Is the CCSD density matrix that of any state? HNNHNH with N1–H1 and N3–H3 at 1.5 Å, (6e, 6o)

The model geometry is planar C2v, with these bond lengths in Å: N1–N2, N2–N3 1.27; N1–H1, N3–H3 1.02; N2–H2 1.02. Angles: N3–N2–N1 136°, H1–N1–N2 107°. Dihedral: N3–N2–N1–H1 0°. From there N1–H1 and N3–H3 are set to 1.5 Å, the pieces moving rigidly. H is the Coulomb Hamiltonian of 6 electrons in the 6 natural orbitals of a ¹A₁ CASSCF/cc-pVDZ solution, with 9 inner orbitals (5 a₁, 1 b₁, 3 b₂) kept full. This finite model is defined by its integrals in double precision, and its lower bounds say nothing about the continuum.

Orbitals (C2v labels; main atomic weights):
1 (a₁): σ(N1–H1, N3–H3); H1/H3 1s 52%, N1/N3 2p 46%
2 (b₂): σ(N1–H1, N3–H3); N1/N3 2p 62%, H1/H3 1s 36%
3 (a₂): nonbonding π; N1/N3 2p 99%
4 (b₁): π*(N–N); N1/N3 2p 65%, N2 2p 32%
5 (a₁): σ*(N1–H1, N3–H3); N1/N3 2p 47%, H1/H3 1s 46%
6 (b₂): σ*(N1–H1, N3–H3); H1/H3 1s 62%, N1/N3 2p 32%

The determinant Φ with occupations |222000⟩ lies at −164.8063 hartree. E is H's lowest singlet eigenvalue, in millihartree (mEh) from there, and −E will be called the correlation energy. Which positivity conditions do the CCSD moments break, and does that take the CCSD energy below E?

Energy bounds are rounded outwards (lower ones down, upper ones up), and the Hartree–Fock, MP2, CCSD and CCSD(T) energies towards E. The bounds' gaps, and the percentages that follow, come from the printed numbers.

⟨H⟩ is linear in the one- and two-electron density matrices (the moments), so its minimum under conditions that every state obeys is a lower bound, here certified in interval arithmetic. The minimizing moments are called the optimum. With annihilators a, occupations n = a†a and their total N, ⟨B†B⟩ ≥ 0 for any linear combination B of monomials aa (D), a†a† (Q) or a†a (G). For aaa (T1) or a†aa (T2), the three-electron terms cancel in ⟨B†B + BB†⟩ ≥ 0. The moments are spin-invariant, and obey the sum rules ⟨X(N − 6)⟩ = ⟨XS_z⟩ = 0 for X = 1 or a†a.

Full CI (52 ¹A₁ functions) gives a state Ψ with the leading weights |222000⟩ 0.834, |220200⟩ 0.060, |112011⟩ 0.039, |211110⟩ 0.013, |202020⟩ 0.011, |202002⟩ 0.010. Ψ proves E ≤ −150.041 and is numerically exact, so a lower bound's gap to that is its own slack. MP2, CCSD (iterated from the CISD amplitudes) and CCSD(T) are floating-point values for the same H, on the restricted Hartree–Fock solution that Φ relaxes to. Its HOMO–LUMO gap is 0.52 hartree. In mEh from Φ, it lies at −0.034, MP2 at −104.990, CCSD at −148.368 and CCSD(T) at −148.668.

The CCSD moments are symmetrized matrix elements between its left (Λ) and right states. They obey the sum rules and give its energy, but since the two states differ, squares need not be positive. Like the optima, they are uncertified. In this selection, n with no arrow counts both spins, and S is an orbital's spin.
rounded mean of | Ψ | CCSD | DQG+T1+T2 | DQG
n₁ | 1.908 | 1.909 | 1.907 | 1.899
n₂ | 1.890 | 1.894 | 1.888 | 1.881
n₃ | 1.847 | 1.851 | 1.845 | 1.832
n₄ | 0.153 | 0.149 | 0.154 | 0.168
n₅ | 0.108 | 0.105 | 0.111 | 0.119
n₆ | 0.094 | 0.092 | 0.095 | 0.101
a†₄↑a†₄↓a₃↓a₃↑ | −0.249 | −0.247 | −0.247 | −0.250
a†₅↑a†₅↓a₂↓a₂↑ | −0.112 | −0.113 | −0.111 | −0.106
a†₆↑a†₆↓a₂↓a₂↑ | −0.105 | −0.102 | −0.105 | −0.116
S₅·S₆ | −0.032 | −0.033 | −0.032 | −0.018
S₂·S₃ | −0.007 | −0.007 | −0.008 | −0.017

An eigenvalue is the least value of a condition's mean square over B with coefficients of norm 1. For the CCSD moments:
condition | eigenvalue | its operator B
D | −0.00058 | 0.83 a₄↓a₄↑ − 0.41 a₅↓a₅↑ − 0.28 a₆↓a₆↑ + 0.22 a₃↓a₃↑ + …
Q | −0.00058 | 0.82 a†₃↑a†₃↓ − 0.39 a†₂↑a†₂↓ − 0.35 a†₁↑a†₁↓ + 0.22 a†₄↑a†₄↓ + …
G | −0.0015 | 0.43 a†₂↑a₅↑ + 0.43 a†₂↓a₅↓ − 0.41 a†₃↑a₄↑ − 0.41 a†₃↓a₄↓ + 0.36 a†₁↑a₆↑ + …
T1 | −0.00003 | 0.56 a₅↑a₃↓a₂↑ + 0.56 a₆↑a₃↓a₁↑ − 0.39 a₅↓a₃↑a₂↑ − 0.37 a₆↓a₃↑a₁↑ − 0.18 a₆↑a₃↑a₁↓ + …
T2 | −0.0014 | 0.60 n₄↑a₃↑ + 0.49 n₄↓a₃↑ − 0.37 a†₃↓a₄↓a₄↑ − 0.31 n₃↓a₃↑ + 0.16 a†₅↑a₄↑a₂↑ + …

CCSD violates D, for example on orbitals 3 [nonbonding π] and 4 [π*(N–N)]. Take B₁ = a₃↓a₃↑ and B₂ = a₄↓a₄↑.
rounded mean of | Ψ | CCSD
B₁†B₁ = n₃↑n₃↓ | 0.9151 | 0.9170
B₂†B₂ = n₄↑n₄↓ | 0.0682 | 0.0663
B₁†B₂ = a†₃↑a†₃↓a₄↓a₄↑ | −0.2486 | −0.2474
In the last column the cross term's size exceeds the Cauchy–Schwarz limit √(0.9170×0.0663) = 0.2466. For B = 3B₁ + 11B₂, ⟨B†B⟩ = 9×0.9170 + 121×0.0663 − 66×0.2474 = −0.0531, against 0.0805 in Ψ.

CCSD violates Q, for example on orbitals 3 [nonbonding π] and 4 [π*(N–N)]. Take B₁ = a†₄↑a†₄↓ and B₂ = a†₃↑a†₃↓.
rounded mean of | Ψ | CCSD
B₁†B₁ = (1−n₄↑)(1−n₄↓) = 1 − n₄↑ − n₄↓ + n₄↑n₄↓ | 0.9152 | 0.9171
B₂†B₂ = (1−n₃↑)(1−n₃↓) = 1 − n₃↑ − n₃↓ + n₃↑n₃↓ | 0.0683 | 0.0664
B₁†B₂ = a₄↓a₄↑a†₃↑a†₃↓ = a†₃↑a†₃↓a₄↓a₄↑ | −0.2486 | −0.2474
In the last column the cross term's size exceeds the Cauchy–Schwarz limit √(0.9171×0.0664) = 0.2468. For B = 3B₁ + 11B₂, ⟨B†B⟩ = 9×0.9171 + 121×0.0664 − 66×0.2474 = −0.0401, against 0.0935 in Ψ.

CCSD violates G, for example on orbitals 2 [σ(N1–H1, N3–H3)], 3 [nonbonding π], 4 [π*(N–N)] and 5 [σ*(N1–H1, N3–H3)]. Take B₁ = a†₄↑a₃↓, B₂ = a†₃↑a₄↓ and B₃ = a†₂↑a₅↓.
rounded mean of | Ψ | CCSD
B₁†B₁ = n₃↓(1−n₄↑) = n₃↓ − n₃↓n₄↑ | 0.91695 | 0.91942
B₂†B₂ = (1−n₃↑)n₄↓ = n₄↓ − n₃↑n₄↓ | 0.07003 | 0.06869
B₃†B₃ = (1−n₂↑)n₅↓ = n₅↓ − n₂↑n₅↓ | 0.02907 | 0.02789
B₁†B₂ = a†₃↓a₄↑a†₃↑a₄↓ = −a†₃↑a†₃↓a₄↓a₄↑ | 0.24859 | 0.24743
B₁†B₃ = a†₃↓a₄↑a†₂↑a₅↓ = −a†₂↑a†₃↓a₅↓a₄↑ | 0.03466 | 0.03768
B₂†B₃ = a†₄↓a₃↑a†₂↑a₅↓ = −a†₂↑a†₄↓a₅↓a₃↑ | 0.01535 | 0.01796
For B = 3B₁ − 12B₂ + 4B₃, the last column gives ⟨B†B⟩ = 9×0.91942 + 144×0.06869 + 16×0.02789 − 72×0.24743 + 24×0.03768 − 96×0.01796 = −0.02242, against 0.26175 in Ψ.

The lower bounds L are:
conditions | L | gap over −E | seconds
DQ | −1018.255 | 579% | 0.07
DQG | −161.243 | 7.5% | 0.1
DQG+T1 | −153.787 | 2.5% | 0.2
DQG+T1+T2 | −151.182 | 0.76% | 0.6
Each comes with an identity ⟨H⟩ − L = a sum of squares, which holds for any moments that obey the sum rules. Split by condition, the certificates found give, in mEh:
certificate | moments | D | Q | G | T1 | T2 | rounding | ⟨H⟩ − L
DQ | Ψ | 439.282 | 428.931 | – | – | – | 0.001 | 868.214
DQ | CCSD | 440.628 | 429.259 | – | – | – | 0.000 | 869.887
DQG | Ψ | 0.798 | 0.632 | 9.771 | – | – | 0.001 | 11.202
DQG | CCSD | 0.876 | 0.535 | 11.465 | – | – | −0.001 | 12.875
DQG+T1 | Ψ | 0.197 | 0.124 | 2.887 | 0.537 | – | 0.001 | 3.746
DQG+T1 | CCSD | −0.042 | −0.031 | 4.863 | 0.629 | – | 0.000 | 5.419
DQG+T1+T2 | Ψ | 0.005 | 0.006 | 0.710 | 0.004 | 0.416 | 0.000 | 1.141
DQG+T1+T2 | CCSD | 0.000 | 0.000 | 1.994 | 0.006 | 0.814 | 0.000 | 2.814

CCSD is at least 1.673 mEh above E (about 1.1% of −E), although no state has its moments. CCSD(T) is at least 1.373 mEh above E (about 0.92% of −E). MP2 is at least 45.051 mEh above E (about 30% of −E).